Stability against breakup of a biexciton on an ionized donor with hole mass 1.25 and electron mass 1 in a plane

Five point charges move in a continuous plane, with H = Σ pᵢ²/2mᵢ + Σᵢ<ⱼ qᵢqⱼ/rᵢⱼ and ħ = 1. Particles 1 to 5 have charges +1, +1, +1, −1, −1 and masses ∞, 1.25, 1.25, 1, 1. E is the bottom of the spectrum, with identical particles symmetric in space. Labels such as 14 name groups of particles. Is there a bound state, and by how much?

All bounds are rounded outwards (lower ones down, upper ones up). Percentages come from the printed numbers and, except the first trial function's, are rounded down.

By the HVZ theorem the continuum starts at the lowest breakup into two fragments. A trial energy proves binding only against lower bounds on those. A fragment with no attraction counts as 0, and a pair with attraction −g/r and ν = 1/mᵢ + 1/mⱼ has −2g²/ν. Triples are bounded below by a verified local energy (Barta) or by their pairs, and quadruples by a splitting into triples. Upper bounds come from Gaussians or from their own breakups. Rounded outwards:
14, 15: g = 1, ν = 1, energy −2
24, 25, 34, 35: g = 1, ν = 1.8, energy [−1.1112, −1.1111]
124, 125, 134, 135: [−2.0259, −2.0144], at least 0.72% below its pair 14
145: [−2.2576, −2.2402], at least 12% below its pair 14
234, 235: [−1.2612, −1.2509], at least 12% below its pair 24
245, 345: [−1.2536, −1.2426], at least 11% below its pair 24
1234, 1235: [−2.1796, −2.0144]
1245, 1345: [−4.1453, −3.4839]
2345: [−2.8521, −2.4381]

The breakups, up to symmetry, are:
fragments | their charges | energy
1245 + 3 | 0, +1 | [−4.1453, −3.4839]
234 + 15 | +1, 0 | [−3.2612, −3.2509]
124 + 35 | +1, 0 | [−3.1371, −3.1255]
2345 + 1 | 0, +1 | [−2.8521, −2.4381]
145 + 23 | −1, +2 | [−2.2576, −2.2402]
1234 + 5 | +2, −1 | [−2.1796, −2.0144]
245 + 13 | −1, +2 | [−1.2536, −1.2426]
123 + 45 | +3, −2 | 0
The lowest is 1245 + 3.

A first trial function is exp(−Σ aᵢⱼrᵢⱼ²), with a₁₄ = a₁₅ = 0.69, a₂₄ = a₂₅ = a₃₄ = a₃₅ = 0.089 and the rest zero. Its kinetic energy is Σaν ≈ (2 × 0.69 × 1 + 4 × 0.089 × 1.8) ≈ 2.02. Each ⟨1/r⟩ is √(2π/Ω), where Ω is the pair's resistance in a network of conductances aᵢⱼ: Ω₁₂ = Ω₁₃ = 6.343, Ω₁₄ = Ω₁₅ = 1.301, Ω₂₃ = 11.24, Ω₂₄ = Ω₂₅ = Ω₃₄ = Ω₃₅ = 6.194, Ω₄₅ = 2.304. The potential energy is 2 × 0.9953 − 2 × 2.198 + 0.7477 − 4 × 1.007 + 1.651 ≈ −4.03. The total, about −2.01, is 52% short of −4.1453.

Sums of such Gaussians, symmetrized and with every aᵢⱼ locally optimized as a random search adds terms, under a growing cap on their widths, give in ball arithmetic the upper bounds U. Margins are relative, and rounded down.
Gaussians | U | margin below −4.1453 | below −3.4839 (no proof) | seconds
1 | −2.68 | −35.4% | −23.1% | 0.02
4 | −3.36 | −19.0% | −3.56% | 0.1
12 | −3.62 | −12.7% | 3.90% | 0.6
35 | −3.6953 | −10.9% | 6.06% | 2.4
100 | −3.7108 | −10.5% | 6.51% | 7.6
300 | −3.7132 | −10.5% | 6.58% | 39

The best U is 0.23 below the fragments' own upper bound, but two upper bounds prove nothing. Binding stays unproved until 1245 + 3 can be shown to lie above −3.7132. A separate splitting of H into triples gives E ≥ −5.506, so the binding energy is at most 2.03.

In the last trial state (⟨1/r⟩ is rounded so as to raise the energy, and ⟨r⟩ is uncertified):
pairs | qᵢqⱼ | ⟨1/r⟩ | ⟨r⟩ | ⟨r⟩ of the pair alone
12, 13 | +1 | 1.1378 | 1.34 | –
14, 15 | −1 | 2.9864 | 0.719 | 0.500
23 | +1 | 0.75166 | 1.95 | –
24, 25, 34, 35 | −1 | 1.4848 | 1.34 | 0.900
45 | +1 | 1.4585 | 1.09 | –